Blume–Emery–Griffiths model on the centred square lattice, with J₁, J₂, K₁ and D

The infinite centred square lattice consists of the integer points (x, y), of type A where x + y is even and B where it is odd, with metric R² = x² + y². Each site has a spin S = 0 or ±1, and H = Σ J SᵢSⱼ + Σ K Sᵢ²Sⱼ² + Σ D Sᵢ², counting each pair once, with couplings labelled by symmetry class.

class | R² | example | pairs per site
1 | 1 | (0,0) to (1,0), A–B | 2
2 | 2 | (0,0) to (1,1), A–A | 1

Bound the ground-state energy per site, E₀, for (J₁, J₂, K₁, D) = (10, 7, 1, 8), (3, 3, 2, 1), (−3, 1, −1, 1) and (2, 1, 2, 3).

With spatial averages Q = ⟨S²⟩, C = ⟨SᵢSⱼ⟩ and X = ⟨Sᵢ²Sⱼ²⟩, the energy per site is E = 2J₁C₁ + J₂C₂ + 2K₁X₁ + (1/2)DQ_A + (1/2)DQ_B. An inequality that holds in every state of a small cluster can be averaged over all the cluster's symmetry images. That makes it a linear constraint on these moments in any configuration, periodic or not. Below, a, b, c, … are the values on a cluster's sites, in order, and brackets give the classes of their pairs. Each step adds a constraint that the last optimum violates, and minimizes E again. The steps were picked from a wider search, with the final certificate known.

For (10, 7, 1, 8), E = 4Q_A + 4Q_B + 20C₁ + 7C₂ + 2X₁. Term by term, E ≥ −27 at the moments (Q_A, Q_B, C₁, C₂, X₁) = (0, 0, −1, −1, 0).
On the pair a (0,0), b (1,0) [types AB; in class 1], ab + a²b² ≥ 0 in all 3² states, so L₁ = C₁ + X₁ ≥ 0. It was −1 at the last optimum; now linear programming gives E ≥ −25 at (0, 0, −1, −1, 1).
On the sites of L₁, b² − a²b² ≥ 0 in all 3² states, so L₂ = Q_B − X₁ ≥ 0. It was −1; now E ≥ −21 at (0, 1, −1, −1, 1).
On the sites of L₁, a² − a²b² ≥ 0 in all 3² states, so L₃ = Q_A − X₁ ≥ 0. It was −1; now E ≥ −17 at (1, 1, −1, −1, 1).
On the right triangle a (0,0), b (1,0), c (1,1) [types ABA; ab, bc in class 1; ac in 2], a² + 2b² + c² + 2ab + 2ac + 2bc − a²b² − b²c² ≥ 0 in all 3³ states, so L₄ = Q_A + Q_B + 2C₁ + C₂ − X₁ ≥ 0. It was −2; now E ≥ −5 at (1, 1, −1/3, −1, 1/3).
On the sites of L₁, −a² − b² + a²b² ≥ −1 in all 3² states, so L₅ = 1 − Q_A − Q_B + X₁ ≥ 0. It was −2/3; now E ≥ −3 at (0, 1, 0, −1, 0).
The certificate is E + 3 = 6L₁ + 7L₄ + 3L₅, in which no term is negative. From above, a search of periodic cells suggests S = −1 on type A and S = +1 on type B. Per cell SᵢSⱼ sums to −4 over 4 and 2 over 2 pairs, and the moments are (1, 1, −1, 1, 1), so E₀ = −3.
Relative to the ordering energy (a uniformly random configuration’s energy minus this one’s), 56/9 + 3 = 83/9, the gap went 260%, 239%, 195%, 152%, 22%, 0, and dropping one constraint reopens it to 65% (L₁), 152% (L₄) or 22% (L₅).

For (3, 3, 2, 1), E = (1/2)Q_A + (1/2)Q_B + 6C₁ + 3C₂ + 4X₁. With L₁ to L₅, E ≥ −5/2 at (0, 1, 0, −1, 0).
The certificate is E + 5/2 = (9/2)L₁ + (3/4)L₄ + (1/4)L₅ + (9/4)(1 + C₂). Take S = −1 at (0,0); S = +1 at (1,1); otherwise S = 0, with periods (2,0), (0,2) (4-site √2×√2 cell). Per cell SᵢSⱼ sums to 0 over 8 and −4 over 4 pairs, and the moments are (1, 0, 0, −1, 0), so E₀ = −5/2.
Relative to the ordering energy, 22/9 + 5/2 = 89/18, dropping one constraint reopens the gap to 30% (L₄) or 3.4% (L₅). Dropping just L₁ costs nothing. The simpler choice of S = 0 everywhere has moments (0, 0, 0, 0, 0), so the certificate's nonzero terms are L₅ = 1 and 1 + C₂ = 1, and it lies (1/4)·1 + (9/4)·1 = 5/2 above the lower bound.

For (−3, 1, −1, 1), E = (1/2)Q_A + (1/2)Q_B − 6C₁ + C₂ − 2X₁. With L₁ to L₅, E ≥ −8 at (1, 1, 1, −1, 1).
On the sites of L₄, a² + 2b² + c² − 2ab + 2ac − 2bc − a²b² − b²c² ≥ 0 in all 3³ states, so L₆ = Q_A + Q_B − 2C₁ + C₂ − X₁ ≥ 0. It was −2; now E ≥ −6 at (1, 1, 1, 1, 1).
The certificate is E + 6 = L₆ + (1/2)(1 − Q_A) + (1/2)(1 − Q_B) + 4(1 − C₁) + (1 − X₁). Take S = +1 everywhere. Per cell SᵢSⱼ sums to 4 over 4 and 2 over 2 pairs, which matches the optimum, so E₀ = −6.
Relative to the ordering energy, −2/9 + 6 = 52/9, the gap went 35%, 0, and dropping one constraint reopens it to 35% (L₆). For general couplings the multipliers are J₂ on L₆, (2J₂ − D)/2 on (1 − Q_A), (2J₂ − D)/2 on (1 − Q_B), −2J₁ − 2J₂ on (1 − C₁) and −J₂ − 2K₁ on (1 − X₁). Varying K₁ alone, the proof holds for K₁ ≤ −1/2.

For (2, 1, 2, 3), E = (3/2)Q_A + (3/2)Q_B + 4C₁ + C₂ + 4X₁. With L₁ to L₆, E ≥ 0 at (0, 0, 0, 0, 0).
The certificate is E = 2L₁ + L₄ + (1/2)Q_A + (1/2)Q_B + 3X₁. Take S = 0 everywhere. Per cell SᵢSⱼ sums to 0 over 4 and 0 over 2 pairs, which matches the optimum, so E₀ = 0.
Relative to the ordering energy, 34/9, dropping one constraint reopens the gap to 40% (L₁). Dropping just L₄ costs nothing. As C₁ = L₁ − X₁, any configuration within ε of E₀ has −(1/3)ε ≤ C₁ ≤ (1/2)ε.

The searches whose results were kept took 0.1 s.